The dipole moment μ_z of HBeCl from energy bounds alone

HBeCl is linear, in the order H–Be–Cl along z. It has Be–H = 1.32 Å and Be–Cl = 1.82 Å. Ĥ is the Coulomb Hamiltonian of 10 electrons (12 more are frozen) in 9 orbitals: 5σ² 6σ² 7σ² 2π⁴ of Hartree–Fock (RHF) in cc-pVDZ, and the 4 virtual combinations closest to the ANO-RCC-MB space. Its rounded integrals define a finite-basis problem, not the continuum one. Energies are in mEh, with totals counted from E(RHF) = −474.791 Eh. The Fock levels are 5σ −1083 (84% on Cl), 6σ −546 (84% on Cl), 7σ −482 (51% on H), 2π −471 (94% on Cl), 3π 133 (94% on Be), 8σ 254 (71% on Be) and 9σ 709 (55% on Be). Percentages are uncertified weights of orbitals on atoms and, below, of vectors in excitations i → a of the RHF determinant (only the largest are listed).

ψ is the lowest of 1436 ¹A₁ states (in C₂v), and A is the dipole moment μ_z, Σqz over all charges q, about the centre of nuclear charge (in D). Operators are projected on these states. Enclose ⟨A⟩ in ψ from the concavity of the lowest energy of Ĥ + λA, using a sharp floor under the second level and these trial states, found anew at each λ in fixed orbitals: configuration interaction truncated by excitation rank. Bounds are rounded outwards. Widths are taken from the printed bounds; other table entries, intermediate steps and diagnostics use unrounded values.

As exceptions, the worked example's bounds on ⟨A⟩, its δ, each λ* and ratios quoted in the text come from the printed numbers. The Ritz bound U is rounded up, and Temple's L down.

Shell by shell, RHF gives −9.819 (frozen electrons) − 2×1.676 (5σ) − 2×1.103 (6σ) + 2×10.862 (7σ) − 4×1.776 (2π) ≈ −0.8. A's spectrum lies between A₋ = −21.9 and A₊ = 68.8. With ψ as a trial state, the lowest ¹A₁ level of Ĥ + λ(A + 0.8) obeys E₀(λ) ≤ E₀(0) + λ(⟨A⟩ + 0.8). So ⟨A⟩ is enclosed by a Ritz bound U ≥ E₀(0) and Temple's L = E − σ²/(β − E) ≤ E₀(±λ), where E and σ are a trial state's mean energy and spread. β is the second level (at λ = 0, 92% 2π → 3π) rounded down, and is proved by an untimed Cholesky factorization after lifting the lowest state. λ is in mEh per D.

CISDT (298 functions) has U = −29.61. At λ = 5, L = −29.185 − 28.617²/(317 + 29.185) ≈ −31.56, so ⟨A⟩ ≥ −0.8 + (−31.56 + 29.61)/5 ≈ −1.2. At λ = −5, L = −33.136 − 33.291²/(256 + 33.136) ≈ −36.97, so ⟨A⟩ ≤ −0.8 + (−29.61 + 36.97)/5 ≈ 0.7.
λ | E | σ | β | L | ⟨A⟩
−20 | −65.12 | 41.4 | 150 | −73.09 | ≤ 1.4
−10 | −40.02 | 35.9 | 223 | −44.93 | ≤ 0.8
−5 | −33.14 | 33.3 | 256 | −36.97 | ≤ 0.7
−2 | −30.64 | 31.8 | 275 | −33.95 | ≤ 1.4
−1 | −30.06 | 31.3 | 281 | −33.22 | ≤ 2.9
0 | −29.61 | 30.8 | 288 | −32.61 | –
1 | −29.29 | 30.4 | 294 | −32.14 | ≥ −3.4
2 | −29.09 | 29.9 | 300 | −31.81 | ≥ −1.9
5 | −29.19 | 28.6 | 317 | −31.56 | ≥ −1.2
10 | −31.63 | 26.7 | 345 | −33.54 | ≥ −1.2
20 | −44.59 | 24.1 | 331 | −46.14 | ≥ −1.7

Summed over excited states, the uncertified curvature −E₀″(0) is χ = 2×2.20²/356 (81% 2π → 3π) + 2×2.80²/473 (82% 7σ → 8σ) + 2×3.76²/519 (70% 6σ → 8σ) + … ≈ 0.124. If the uncertainty δ = U − L(0) = 3.00 and χ stayed constant, ±λ would give a width of 2δ/λ + χλ, which is least, 1.7, at λ* = √(6.00/0.124) ≈ 7.0. Of the actual 1.9, rounding aside, about 58% comes from the errors of L, 33% from curvature and the rest from the error of U. Upper bounds E cannot replace L: doing so at λ = ±0.1 would claim [−0.4191, −0.4068], and miss the true −0.4007.

For each trial space, trying round λ in a range set by λ*, the excitation gap and A's spread, and with the width in units of 0.354, the distance from RHF's −0.755 to the uncertified true −0.401:
trial | dimension | ms each | δ | λ* | best λ tried | lower | upper | width
RHF | 1 | <0.1 | 130 | 46 | ±20 | −9 | 17 | 73
CISD | 78 | 1 | 7.8 | 11 | ±10 | −1.8 | 1.3 | 8.8
CISDT | 298 | 9 | 3.0 | 7.0 | ±5 | −1.2 | 0.7 | 5.4
CISDTQ | 751 | 78 | 0.18 | 1.7 | ±2 | −0.61 | −0.18 | 1.2
CISDTQ5 | 1163 | 390 | 0.0094 | 0.39 | ±0.5 | −0.450 | −0.349 | 0.29
CISDTQ56 | 1380 | 590 | 0.0011 | 0.13 | ±0.1 | −0.419 | −0.382 | 0.10

From CISDT to CISDTQ56, δ shrinks 2700-fold and the width 51-fold. The RHF value, −0.7548, is first excluded by CISDTQ, and CISDTQ56 proves that correlation in this space raises ⟨A⟩ by 0.335 to 0.373 D. ⟨A⟩ is negative, as CISDTQ is the first to prove, so that the Cl end is the negative one. Of the uncertified shift, 0.354, changes of occupation (chiefly 7σ −0.024, 2π −0.017, 3π +0.021, 8σ +0.021 and 9σ +0.012) supply 0.116. The other 0.238 is off-diagonal, A_pq times the density matrix, with its largest terms from 2π–3π (4×1.82×0.0383 ≈ 0.28), 7σ–8σ (2×2.26×(−0.0187) ≈ −0.085) and 6σ–8σ (2×1.86×0.0118 ≈ 0.044).

Varying Be–H, with new orbitals, CISDTQ56 gives:
Be–H | RHF value | β − U | δ | λ | lower | upper
1.10 Å | −1.06 | 318 | 0.00079 | ±0.1 | −0.709 | −0.682
1.32 Å | −0.75 | 318 | 0.0011 | ±0.1 | −0.419 | −0.382
1.50 Å | −0.46 | 317 | 0.0016 | ±0.2 | −0.140 | −0.095
1.80 Å | 0.1 | 313 | 0.0029 | ±0.2 | 0.355 | 0.418
2.10 Å | 0.7 | 307 | 0.0049 | ±0.2 | 0.784 | 0.874

So ⟨A⟩ rises at each step from 1.10 Å to 2.10 Å, and it has opposite signs at 1.50 Å and 1.80 Å.